Symmetry sectors of hard-core bosons on a trigonal bipyramid

The bonds ⟨ij⟩ are 1–2, 1–3, 1–4, 1–5, 2–3, 2–4, 2–5, 3–4, 3–5. N bosons, at most one to a site, have H = Σ [V nᵢnⱼ + t(bᵢ†bⱼ + bⱼ†bᵢ)]. Enclose the lowest eigenvalue E₀, and find its symmetry, for
  (a) N = 3; t = 1; V = 3
  (b) N = 3; t = 2 on 1–2, 1–3, 2–3 and 3 elsewhere; V = −4 on 1–2, 1–3, 2–3 and 6 elsewhere
  (c) N = 3; t = 3; V = 8
  (d) N = 3; t = 1; V = −1

Bounds are rounded outwards (lower ones down, upper ones up), and the distance from E₀ to the levels of any other sector is rounded down.

(a) Split the 10 states by their signs under the site swap (1 2)(4 5) and the site swap (1 2). In a sector, the amplitudes of a few configurations fix the rest, and each row below gives Hψ at one of them.

Sector (+ +), on 11100, 11010, 10110, 10011, 00111: [[9, 2, 4, 0, 0], [1, 9, 2, 2, 0], [1, 1, 10, 1, 1], [0, 2, 2, 7, 1], [0, 0, 4, 2, 6]]. Its characteristic polynomial is x⁵ − 41x⁴ + 647x³ − 4921x² + 18046x − 25536 = (x² − 13x + 38)(x³ − 28x² + 245x − 672). At x = 5 − u, x³ − 28x² + 245x − 672 is −(u³ + 13u² + 40u + 22), which has no zero for u ≥ 0. The lowest root is 13/2 − √17/2 ≈ 4.4384.

Sector (+ −), on 10110: one level, 8.

Sector (− +), on 11010, 10110: [[9, 2], [1, 10]]. Each diagonal entry, less the sizes of the rest of its row, gives the start of a Gershgorin disc: 7, 9. So no level is below 7.

Sector (− −), on 10110, 10011: [[8, 1], [2, 5]]. Its polynomial is x² − 13x + 38. The lowest root is 13/2 − √17/2 ≈ 4.4384.

So E₀ = 13/2 − √17/2 ≈ 4.4384, in sectors (+ +) and (− −). Every level of the other sectors is at least 2.56 higher.

(b) Split the 10 states by their signs under the site swap (1 2)(4 5) and the site swap (1 2).

Sector (+ +), on 11100, 11010, 10110, 10011, 00111: [[−12, 6, 12, 0, 0], [3, 8, 4, 6, 0], [3, 2, 10, 3, 3], [0, 6, 6, 14, 2], [0, 0, 12, 4, 12]]. Its polynomial is x⁵ − 32x⁴ + 28x³ + 5952x² − 48204x + 96768 = (x² − 16x + 42)(x³ − 16x² − 270x + 2304). At x = −14.27 − u, x³ − 16x² − 270x + 2304 is −(u³ + 58.81u² + 797.5387u + 7.06…), and at x = −14.26 it has the other sign, about 0.90. The factor x² − 16x + 42 first vanishes at 8 − √22 ≈ 3.31. So the lowest root lies between −14.27 and −14.26.

Sector (+ −), on 10110: one level, 6.

Sector (− +), on 11010, 10110: [[8, 4], [2, 10]]. Gershgorin's discs start at 4, 8. So no level is below 4.

Sector (− −), on 10110, 10011: [[6, 3], [6, 10]]. Gershgorin's discs start at 3, 4. So no level is below 3.

So −14.27 ≤ E₀ ≤ −14.26, in sector (+ +). Every level of the other sectors is at least 17.26 higher.

(c) Split the 10 states by their signs under the site swap (1 2)(4 5) and the site swap (1 2).

Sector (+ +), on 11100, 11010, 10110, 10011, 00111: [[24, 6, 12, 0, 0], [3, 24, 6, 6, 0], [3, 3, 27, 3, 3], [0, 6, 6, 19, 3], [0, 0, 12, 6, 16]]. Its polynomial is x⁵ − 110x⁴ + 4621x³ − 92892x² + 893826x − 3295620 = (x² − 34x + 255)(x³ − 76x² + 1782x − 12924). At x = 14 − u, x³ − 76x² + 1782x − 12924 is −(u³ + 34u² + 242u + 128). The lowest root is 17 − √34 ≈ 11.1690.

Sector (+ −), on 10110: one level, 21.

Sector (− +), on 11010, 10110: [[24, 6], [3, 27]]. Gershgorin's discs start at 18, 24. So no level is below 18.

Sector (− −), on 10110, 10011: [[21, 3], [6, 13]]. Its polynomial is x² − 34x + 255. The lowest root is 17 − √34 ≈ 11.1690.

So E₀ = 17 − √34 ≈ 11.1690, in sectors (+ +) and (− −). Every level of the other sectors is at least 6.83 higher.

(d) Split the 10 states by their signs under the site swap (1 2)(4 5) and the site swap (1 2).

Sector (+ +), on 11100, 11010, 10110, 10011, 00111: [[−3, 2, 4, 0, 0], [1, −3, 2, 2, 0], [1, 1, −2, 1, 1], [0, 2, 2, −1, 1], [0, 0, 4, 2, −2]]. Its polynomial is x⁵ + 11x⁴ + 27x³ − 61x² − 278x − 240 = (x + 2)(x + 5)(x³ + 4x² − 11x − 24). At x = −5.23 − u, x³ + 4x² − 11x − 24 is −(u³ + 11.69u² + 29.2187u + 0.114…), and at x = −5.22 it is about 0.18. The factor x + 5 vanishes at −5 and x + 2 vanishes at −2. So the lowest root lies between −5.23 and −5.22.

Sector (+ −), on 10110: one level, −4.

Sector (− +), on 11010, 10110: [[−3, 2], [1, −2]]. Gershgorin's discs start at −5, −3. So no level is below −5.

Sector (− −), on 10110, 10011: [[−4, 1], [2, −3]]. Gershgorin's discs start at −5, −5. So no level is below −5.

So −5.23 ≤ E₀ ≤ −5.22, in sector (+ +). Every level of the other sectors is at least 0.22 higher.